Four bosons in a double well, in one dimension

Four bosons (ħ = m = 1) move in the continuum on the whole line, in the potential v(x) = −4 exp(−(x + 1.25)²) − 5 exp(−(x − 1.25)²). They have the Rydberg-dressed repulsion w(r) = 0.5/[1 + r⁶]. E is the lowest level, and E′ the second level.

Bounds, including those on v and orbital energies, are rounded outwards (lower ones down, upper ones up). Gaps come from the printed numbers.

Cutting the line at ±5 with Neumann conditions can only lower E, and v ≥ −0.001 outside. With one, two, three or four particles out there, their repulsion dropped and the rest bounded as below, the energy is at least −9.869 − 0.001 = −9.870, −6.922 − 2 × 0.001 = −6.924, −3.662 − 3 × 0.001 = −3.665 or −4 × 0.001 = −0.004. So a lower bound for |x| < 5 holds on the whole line, up to −9.870.

Inside the cuts, orbitals 1 to 5 have energies of at least −3.662, −2.842, −1.511, −0.676, 0.002. Dropping w gives E ≥ −4 × 3.662 = −14.648.

A preliminary trial state gives E ≤ −12.63. Bazley's inequality w ≥ P[P(w + c)⁻¹P]⁻¹P − c holds for any projection P and shift c > 0. If P keeps the orbital products with energy under the cutoff −12.63 + 6c, all others stay at or above −12.63, and a finite matrix gives the bound. Projected singly, the pairs in the orbitals (1,1,1,1), even or odd under exchange, would trade means for harmonic means:
pair | number | ⟨w⟩ | 1/⟨1/(w + 0.2)⟩ − 0.2
(1,1) even | 6 | 0.414 | 0.351
First order is about −14.648 + 6 × 0.414 ≈ −12.164. The cutoff −11.43 keeps seven states and gives −12.783. The best trial state's main configurations in the first eight orbitals have these uncertified weights.
orbitals | energy | in that matrix's lowest state | in the best trial state (hard-wall orbitals)
(1,1,1,2) | −3 × 3.662 − 2.842 = −13.828 | 0.7059 | 0.7318
(1,1,1,1) | −4 × 3.662 = −14.648 | 0.2744 | 0.2392
(1,1,2,2) | −2 × 3.662 − 2 × 2.842 = −13.008 | 0.0151 | 0.0189
(1,1,1,3) | −3 × 3.662 − 1.511 = −12.497 | 0.0028 | 0.0042
(1,1,2,5) | −2 × 3.662 − 2.842 + 0.002 = −10.164 | left out | 0.0008
(1,1,3,3) | −2 × 3.662 − 2 × 1.511 = −10.346 | left out | 0.0007
(1,2,2,2) | −3.662 − 3 × 2.842 = −12.188 | 0.0008 | 0.0007
all others | – | 0.0010 | 0.0037

Rayleigh–Ritz with walls at ±5 gives upper bounds, and gaps are relative to w's effect, 2.01.
c | cutoff | Neumann states | lower | upper | gap | time
0.2 | −11.43 | 7 | −12.79 | −12.62 | 8.5% | 40 ms
0.5 | −9.63 | 20 | −12.675 | −12.631 | 2.2% | 40 ms
1 | −6.63 | 75 | −12.6421 | −12.6366 | 0.27% | 60 ms
2 | −0.63 | 464 | −12.6389 | −12.6369 | 0.10% | 0.17 s
3 | 5.37 | 1384 | −12.63793 | −12.63700 | 0.046% | 0.97 s
At the fixed cutoff −0.63, c = 0.1 gives −12.6486, c = 1 gives −12.6404, c = 2 gives −12.6389 and c = 2.2 gives only the omitted states' −0.63 − 6 × 2.2 = −13.83. Altogether −12.63793 ≤ E ≤ −12.63700.

The same method encloses the other states.
state | bound without w (inside the cuts) | main orbitals and weight | lower | upper | minus E
second level | −13.828 | (1,1,1,1), 54% | −12.1355 | −12.1342 | [0.50150, 0.50373]
third level | −13.008 | (1,1,2,2), 63% | −11.96852 | −11.96757 | [0.66848, 0.67036]

Other repulsions give:
w | E | E′ − E
0.05/[1 + r⁶] | [−14.39854, −14.39850] | [0.71193, 0.71200]
0.125/[1 + r⁶] | [−14.03528, −14.03508] | [0.55955, 0.55989]
0.25/[1 + r⁶] | [−13.46696, −13.46626] | [0.36629, 0.36752]
0.75/[1 + r⁶] | [−12.0178, −12.0139] | [0.4756, 0.4826]